Barta's bound for the XXZ model on a 20-site fragment of the honeycomb lattice

For 20 spins 1/2, H = Σ (SᵢˣSⱼˣ + SᵢʸSⱼʸ + 0.5 SᵢᶻSⱼᶻ) over 22 bonds: 1–4, 2–5, 3–4, 3–6, 4–7, 5–6, 6–8, 7–9, 8–9, 8–10, 9–11, 10–12, 11–13, 12–13, 12–15, 13–16, 14–15, 14–17, 15–18, 16–19, 18–19, 19–20. Bound the lowest energy E with total Sᶻ = 0, and the step from E to the lowest energy with Sᶻ = 1.

Bounds are rounded outwards (lower ones down, upper ones up) unless marked “about”, and the stars' minima are rounded down. Errors and the step's range come from the printed bounds.

Rotating the sublattice {2,4,6,9,10,13,15,17,19} by π about z (Marshall) makes every exchange element −1/2, so E ≥ min Hψ/ψ for any ψ > 0 on the 184,756 configurations with 10 spins down. If a counts antiparallel bonds, ψ = 1 has Hψ/ψ = 2.75 − 0.75a. As a is at most 21 and averages 22×2×10×10/(20×19) = 220/19, −13 ≤ E ≤ −5.934.

Take ψ = tᵃ with t = 1.27. Exchanging an antiparallel bond's spins adds −½t^(the change in a) to the diagonal energy. The worst configuration at each a:
a | configurations | down spins of the worst | Hψ/ψ
21 | 4 | {1,3,5,7,8,11,12,14,16,18} | −2.5 − ½(4t⁻¹ + t⁻² + 12t⁻³ + 4t⁻⁴) ≥ −8.083
20 | 38 | {1,3,5,7,8,11,12,15,17,19} | −2.25 − ½(1 + 7t⁻¹ + 2t⁻² + 8t⁻³ + 2t⁻⁴) ≥ −8.464
19 | 140 | {2,4,6,7,10,11,13,15,17,19} | −2 − ½(2t + 1 + 5t⁻¹ + 3t⁻² + 7t⁻³ + t⁻⁴) ≥ −8.570
18 | 542 | {2,4,6,7,10,11,15,16,17,19} | −1.75 − ½(2t + 2 + 8t⁻¹ + 2t⁻² + 4t⁻³) ≥ −8.766
17 | 1936 | {2,4,6,7,10,11,14,15,16,19} | −1.5 − ½(3t + 3 + 8t⁻¹ + t⁻² + 2t⁻³) ≥ −8.853
16 | 5110 | {1,5,6,7,10,11,14,15,16,19} | −1.25 − ½(4t + 4 + 8t⁻¹) ≥ −8.940
15 | 10,836 | {2,3,4,9,10,11,14,15,16,19} | −1 − ½(t³ + 4t + 4 + 6t⁻¹) ≥ −8.927
14 | 18,866 | {2,3,4,9,10,11,12,17,18,19} | −0.75 − ½(t³ + 6t + 5 + 2t⁻¹) ≥ −8.872
13 | 26,476 | {1,2,6,7,8,9,14,15,16,19} | −0.5 − ½(3t³ + t² + 3t + 2 + 4t⁻¹) ≥ −8.859
12 | 30,802 | {1,5…9,14,15,16,19} | −0.25 − ½(4t³ + t² + 3t + 2 + 2t⁻¹) ≥ −8.846
11 | 30,500 | {1,5,6,8,9,11,14,15,16,18} | −½(t⁴ + 3t³ + t² + 4t + 2t⁻¹) ≥ −8.508
10 | 25,430 | {2,3,4,7,10,12,13,16,17,19} | 0.25 − ½(t⁴ + 4t³ + t² + 3t + 1) ≥ −8.359
9 | 17,644 | {3…7,12…16} | 0.5 − ½(t⁴ + 5t³ + t² + 2t) ≥ −7.999
8 | 9954 | {1,2,4,5,7,10,12,13,16,17} | 0.75 − ½(t⁴ + 6t³ + t) ≥ −7.331
7 | 4348 | {1,3,4,6,8,10,12,13,16,17} | 1 − ½(2t⁴ + 4t³ + t) ≥ −6.334
6 | 1686 | {1,2,4,5,7,10,12,14,15,17} | 1.25 − ½(t⁴ + 5t³) ≥ −5.172
5 | 332 | {1,3,4,6,8,10,12,14,15,17} | 1.5 − ½(2t⁴ + 3t³) ≥ −4.175
4 | 100 | {1,4,7…13,16} | 1.75 − ½(2t⁴ + 2t³) ≥ −2.900
3 | 8 | {2…11} | 2 − ½(2t³ + t²) ≥ −0.855
2 | 4 | {1…10} | 2.25 − ½(2t³) ≥ 0.201
So E ≥ −8.940. Raising t worsens the row a = 15, and lowering it a = 16. Numerically, those values of a hold 19% and 20% of the true state's weight.

For comparison, a star of d bonds with Sᶻ = m has its lowest level at −Δ/4 − ½√((d+1)²/4 + (Δ² − 1)m²) if |m| ≤ (d − 1)/2, where Δ = 0.5 is the zz coupling. Its polarized states, at Δd/4, lie higher. H is the sum of the stars of 1, 2 and 3 bonds around {2,4,6,9,10,13,15,17,19}, with the minima −0.125 − 2/4, −0.125 − ½√(1.5² − 0.75×0.5²) and −0.125 − 4/4, so E ≥ −2×0.625 − 0.844 − 6×1.125 = −8.844.

The eigenvector certifies −7.75381 ≤ E ≤ −7.75380. Barta's and Rayleigh's bounds, each optimized, with parameters counted after symmetry and errors relative to that upper end:
  tᵃ (1 parameter, 0.4 s): −8.938 (15%) and −7.357 (5.1%)
  a factor per bond (11 parameters, 0.7 s): −8.560 (10%) and −7.544 (2.7%)
  + pairs at distance 2 (28 parameters, 2 s): −8.227 (6.1%) and −7.668 (1.1%)
  + all pairs (89 parameters, 17 s): −8.004 (3.2%) and −7.737 (0.22%)
Rayleigh's best t is about 1.415, and at its unrounded value Barta's bound is about −11.0.

With 9 spins down, such functions give [−7.96, −7.648]. So by them alone the step lies between −7.96 + 7.737 = −0.223 and −7.648 + 8.004 = 0.356, which doesn't even show its sign. That sector's eigenvector certifies [−7.67227, −7.67226], and the two eigenvectors narrow the difference to [0.08153, 0.08155].